Building a superpotential for the logarithmic potential for charmonium, one function at a time

In the continuum in three dimensions, H = −0.625∇² + V(r), in GeV and GeV⁻¹, for two quarks of mass 1.6, with V(r) = 0.75 ln r. Bound the lowest level E with ℓ = 2 and with ℓ = 4 by factorizing H. Errors are relative to the kinetic energy.

Bounds are rounded outwards (lower ones down, upper ones up). Errors come from the printed numbers, unless stated otherwise.

For ℓ = 2 and any φ(r), let A = d/dr − 3/r + φ. On reduced radial functions H = 0.625A†A + L, where L = V + 0.625(φ′ + 6φ/r − φ²), so E ≥ inf L (Barta), as A†A ≥ 0. If the solution of Au = 0 has a finite norm and energy, it gives the upper bound ⟨L⟩. Maximizing inf L is a convex problem. Of 27 candidate terms, each step adds the one that does best and can be rounded and proved in interval arithmetic, with near ties going to the shorter formula. A few of the others, picked by rank, are compared with it, using unrounded and uncertified optima. The tables give each step's bounds, L at a few radii, and the time to round and prove the lower bound. Errors are measured from the middle of the node count's interval.

1. Alone, a constant leaves an error of 14%. Using 1/(10 + r) instead would make it 1.7 times as large, and using e^(−0.1r) instead would make it 1.9 times as large. With φ = 0.8, L = 3/r − 0.4 + 0.75 ln r ≥ 1.389, tightest at r ≈ 4.0. Here u = r³ exp(−0.8r).
2. Adding 1/(5 + r) removes 99% of the error. That gain would be 99% as large with e^(−0.2r), 95% with r/√(25 + r²) and under 1% with 1/r. With φ = 1.47 − 6.455/(5 + r), L = 5.5125/r − 1.3505625 + 0.75 ln r − 24.20625/(r(5 + r)) + 11.8610625/(5 + r) − 22.007515625/(5 + r)² ≥ 1.44088, tightest at r ≈ 2.5 and 4.8. Here u = r³ (5 + r)^(6.455) exp(−1.47r).
3. Adding r e^(−0.01r²) removes 59% of the error. That gain would be 95% as large with r e^(−0.1r), 24% with e^(−0.1r) and under 1% with 1/r. With φ = 1.568 − 7.004/(5 + r) − 0.01066r e^(−0.01r²), L = 5.88/r − 1.53664 + 0.75 ln r − 0.0466375e^(−0.01r²) + 0.0208936r e^(−0.01r²) + 0.00013325r²e^(−0.01r²) − 0.00007102225r²e^(−0.02r²) − 26.265/(r(5 + r)) + 13.72784/(5 + r) − 0.0933283r e^(−0.01r²)/(5 + r) − 26.28251/(5 + r)² ≥ 1.44131, tightest at r ≈ 2.4 and 5.0.

A validated node count gives 1.44161089 < E < 1.44161090, with a kinetic energy near 0.375.
step | lower | error | upper | error | L(2) | L(2.9) | L(4.2) | L(5.8) | L(9) | time
1 | 1.389 | 14% | 1.453 | 3.0% | 1.620 | 1.433 | 1.391 | 1.436 | 1.581 | 5 ms
2 | 1.44088 | 0.19% | 1.4416186 | 0.0021% | 1.44183 | 1.44102 | 1.44103 | 1.44140 | 1.4527 | 30 ms
3 | 1.44131 | 0.080% | 1.4416121 | 0.00032% | 1.44186 | 1.44147 | 1.44141 | 1.44144 | 1.44250 | 80 ms

Refitting without one term multiplies the final unrounded error by 24 (a constant), 19 (1/(5 + r)) and 2.3 (r e^(−0.01r²)). At step 3 the dual optimum (uncertified), the lowest-energy distribution that these terms can't rule out, puts probabilities 0.259, 0.732 and 0.009 at r ≈ 2.42, 4.94 and 12.7. Its ⟨r⟩ ≈ 4.36 and ⟨V⟩ ≈ 1.07 compare with the true 4.37 and 1.07.

For ℓ = 4, L = V + 0.625(φ′ + 10φ/r − φ²).

1. Alone, a constant leaves an error of 8.7%. Using 1/(20 + r) instead would make it 1.6 times as large, and using e^(−0.05r) instead would make it 1.8 times as large. With φ = 0.8, L = 5/r − 0.4 + 0.75 ln r ≥ 1.772, tightest at r ≈ 6.7. Here u = r⁵ exp(−0.8r).
2. Adding 1/(10 + r) removes 99% of the error. That gain would be 99% as large with r e^(−0.05r). With φ = 1.566 − 13.323/(10 + r), L = 9.7875/r − 1.5327225 + 0.75 ln r − 83.26875/(r(10 + r)) + 26.0797725/(10 + r) − 102.612080625/(10 + r)² ≥ 1.80407, tightest at r ≈ 5.5 and 9.8. Here u = r⁵ (10 + r)^(13.323) exp(−1.566r).
3. Adding r/√(4 + r²) removes 68% of the error. That gain would be 88% as large with r/(25 + r²). With φ = 1.4 − 12.92/(10 + r) + 0.14698r/√(4 + r²), L = 8.75/r − 1.225 + 0.75 ln r + 1.0104875/√(4 + r²) − 0.257215r/√(4 + r²) − 80.75/(r(10 + r)) + 22.61/(10 + r) − 0.01350195025r²/(4 + r²) + 2.373727r/((10 + r)√(4 + r²)) − 96.254/(10 + r)² − 0.0918625r²/(4 + r²)^(3/2) ≥ 1.80434, tightest at r ≈ 4.7 and 8.2.

A validated node count gives 1.804465438 < E < 1.804465439, with a kinetic energy near 0.375.
step | lower | error | upper | error | L(3) | L(5.1) | L(6.8) | L(8.8) | L(10) | time
1 | 1.772 | 8.7% | 1.8114 | 1.8% | 2.091 | 1.802 | 1.773 | 1.799 | 1.827 | 6 ms
2 | 1.80407 | 0.11% | 1.8044697 | 0.0011% | 1.8176 | 1.80416 | 1.80422 | 1.80414 | 1.80408 | 40 ms
3 | 1.80434 | 0.033% | 1.80446582 | 0.00010% | 1.80598 | 1.80437 | 1.80440 | 1.80437 | 1.80466 | 90 ms

At step 3 the dual optimum (uncertified), the lowest-energy distribution that these terms can't rule out, puts probabilities 0.30 and 0.70 at r ≈ 4.56 and 7.98. Its ⟨r⟩ ≈ 6.95 and ⟨V⟩ ≈ 1.43 compare with the true 6.95 and 1.43.

These factorizations alone put the excitation energy between 0.36272 and 0.36316.